Ground-state bootstrap of a circuit of six Josephson junctions on three islands

Superconducting islands 1, 2 and 3 and the ground, 0, are joined by the junctions 1–0, 1–2 (flux phase π), 1–3 (flux phase π), 2–0, 2–3 (area 2, two pairs at a time, flux phase π) and 3–0 (area 0.5). A junction of the default area, 1, has capacitance C and Josephson energy 1, in units of e²/2C. A further capacitance C joins each of 1–2 and 2–3. H = 4nᵀc⁻¹n + V, where c is the capacitance matrix in units of C, nⱼ = −i ∂/∂φⱼ counts Cooper pairs, with no cut-off, and
  V = −cos φ₁ − cos φ₂ − 0.5 cos φ₃ + cos(φ₁ − φ₃) + cos(φ₁ − φ₂) + 2 cos(2φ₂ − 2φ₃).
Bound the ground energy E₀ on both sides.

Bounds are rounded outwards (lower ones down, upper ones up). Gaps and growth factors come from the printed numbers.

Here c = [4, −2, −1; −2, 6, −3; −1, −3, 4.5], so the charging energy is (18n₁² + 24n₁n₂ + 24n₁n₃ + 17n₂² + 28n₂n₃ + 20n₃²)/9. The ground state is invariant under (φ₁, φ₂, φ₃) → (−φ₁, −φ₂, −φ₃). For an angle θ, write i[H, θ] = 2κm with [θ, m] = i, and V′ = i[m, V]. The stationarity of m sin tθ is the recursion 2κt⟨m cos tθ m⟩ = ⟨V′ sin tθ⟩ − ½κt³⟨cos tθ⟩. For instance, at t = 1:
  θ = φ₁: κ = 2, m = (3n₁ + 2n₂ + 2n₃)/3, V′ = (3 sin φ₁ + 2 sin φ₂ + sin φ₃ − sin(φ₁ − φ₃) − sin(φ₁ − φ₂))/3
    ⟨m cos θ m⟩ = (3 − 6⟨cos φ₁⟩ − ⟨cos φ₂⟩ − ⟨cos φ₃⟩ − 3⟨cos 2φ₁⟩ − 2⟨cos(φ₁ + φ₂)⟩ − ⟨cos(φ₁ + φ₃)⟩ + ⟨cos(φ₁ − φ₃)⟩ + 2⟨cos(φ₁ − φ₂)⟩ + ⟨cos(2φ₁ − φ₃)⟩ + ⟨cos(2φ₁ − φ₂)⟩)/24
  θ = φ₁ − φ₃: κ = 14/9, m = (3n₁ − n₂ − 4n₃)/7, V′ = (3 sin φ₁ − sin φ₂ − 2 sin φ₃ − 7 sin(φ₁ − φ₃) − 4 sin(φ₁ − φ₂) − 12 sin(2φ₂ − 2φ₃))/7
    ⟨m cos θ m⟩ = (−63 + 18⟨cos φ₁⟩ + 27⟨cos φ₃⟩ − 98⟨cos(φ₁ − φ₃)⟩ − 36⟨cos(φ₂ − φ₃)⟩ − 27⟨cos(2φ₁ − φ₃)⟩ + 9⟨cos(φ₁ + φ₂ − φ₃)⟩ − 18⟨cos(φ₁ − 2φ₃)⟩ − 9⟨cos(φ₁ − φ₂ − φ₃)⟩ + 63⟨cos(2φ₁ − 2φ₃)⟩ + 36⟨cos(2φ₁ − φ₂ − φ₃)⟩ − 108⟨cos(φ₁ − 2φ₂ + φ₃)⟩ + 108⟨cos(φ₁ + 2φ₂ − 3φ₃)⟩)/392

For a real periodic F, H is the local energy ε = (H exp F)/exp F plus a positive form in the operators ∂ⱼ − ∂ⱼF. Take
  F = 0.25 cos φ₁ + 0.32 cos φ₂ + 0.11 cos φ₃ − 0.33 cos(φ₁ − φ₃) − 0.35 cos(φ₁ − φ₂) − 0.33 cos(2φ₂ − 2φ₃)
  ∂₁F = −0.25 sin φ₁ + 0.33 sin(φ₁ − φ₃) + 0.35 sin(φ₁ − φ₂)
  ∂₂F = −0.32 sin φ₂ − 0.35 sin(φ₁ − φ₂) + 0.66 sin(2φ₂ − 2φ₃)
  ∂₃F = −0.11 sin φ₃ − 0.33 sin(φ₁ − φ₃) − 0.66 sin(2φ₂ − 2φ₃)
  ε = (−99003 − 72992 cos φ₁ − 60700 cos φ₂ − 36100 cos φ₃ + 11250 cos 2φ₁ + 19200 cos(φ₁ + φ₂) + 6600 cos(φ₁ + φ₃) + 81000 cos(φ₁ − φ₃) + 83800 cos(φ₁ − φ₂) + 17408 cos 2φ₂ + 9856 cos(φ₂ + φ₃) − 28336 cos(φ₂ − φ₃) + 2420 cos 2φ₃ − 9900 cos(2φ₁ − φ₃) − 10500 cos(2φ₁ − φ₂) + 4224 cos(φ₁ + φ₂ − φ₃) − 5808 cos(φ₁ − 2φ₃) + 1540 cos(φ₁ − φ₂ + φ₃) − 5764 cos(φ₁ − φ₂ − φ₃) − 11200 cos(φ₁ − 2φ₂) + 8712 cos(2φ₂ − φ₃) + 12672 cos(φ₂ − 2φ₃) + 15246 cos(2φ₁ − 2φ₃) + 18480 cos(2φ₁ − φ₂ − φ₃) + 13475 cos(2φ₁ − 2φ₂) − 13860 cos(φ₁ + φ₂ − 2φ₃) − 26136 cos(φ₁ − 2φ₂ + φ₃) + 122400 cos(2φ₂ − 2φ₃) − 12672 cos(3φ₂ − 2φ₃) − 8712 cos(2φ₂ − 3φ₃) + 26136 cos(φ₁ + 2φ₂ − 3φ₃) + 13860 cos(φ₁ − 3φ₂ + 2φ₃) + 39204 cos(4φ₂ − 4φ₃))/180000
A sum of squares proves ε ≥ −1.85, so E₀ ≥ −1.85.

At level L, an operator O combines products of up to L of V's exponentials, and of up to L − 1 with one nⱼ. Every state has ⟨O†O⟩ ≥ 0, and the ground state is stationary and has ⟨O†[H, O]⟩ ≥ 0 too. The least and greatest ⟨H⟩ that they allow bound E₀, by exactly checked semidefinite duals. The gap is from the lower bound to the best trial energy, relative to the energy gained from V, −E₀ ≈ 1.22.

L | operators | lower, from ⟨O†O⟩ alone | lower | upper | gap | seconds
1 | 16 | −2.07 | −1.81 | none | 0.48 | 0.2
2 | 108 | −1.254 | −1.2256 | 0.13 | 0.0053 | 79

Trial states give E₀ ≤ −0.33 (a product state) and E₀ ≤ −1.2191 (all |nⱼ| ≤ 9). The bootstrap's upper bound can't pass about −0.89, the ground energy with n shifted by (0.5, 0, 0), whose commutators are the same. With constraints left out at level 2:

restriction | lower | distance from the best trial energy grows by
⟨O†[H, O]⟩ ≥ 0 only at level 1, stationarity kept | −1.248 | ×4.4
no new operator uses 2φ₂ − 2φ₃ | −1.309 | ×14
no new operator uses φ₂ | −1.236 | ×2.6

The constraints bound other means too. The last two columns are uncertified.

mean of | certified at level 2, with ⟨H⟩ ≤ the trial energy | an optimum of ⟨O†O⟩ ≥ 0 at level 1 | product state
cos φ₁ | [0.043, 0.118] | −0.051 | 0.26
cos(φ₁ − φ₂) | [−0.425, −0.330] | −0.62 | 0.090

Second-order perturbation theory gives −1.801, which is provably too low. The harmonic approximation min V + ½Σω, with min V ≈ −4.139 and ω ≈ 1.69, 1.83, 4.12, gives −0.319, which is provably too high.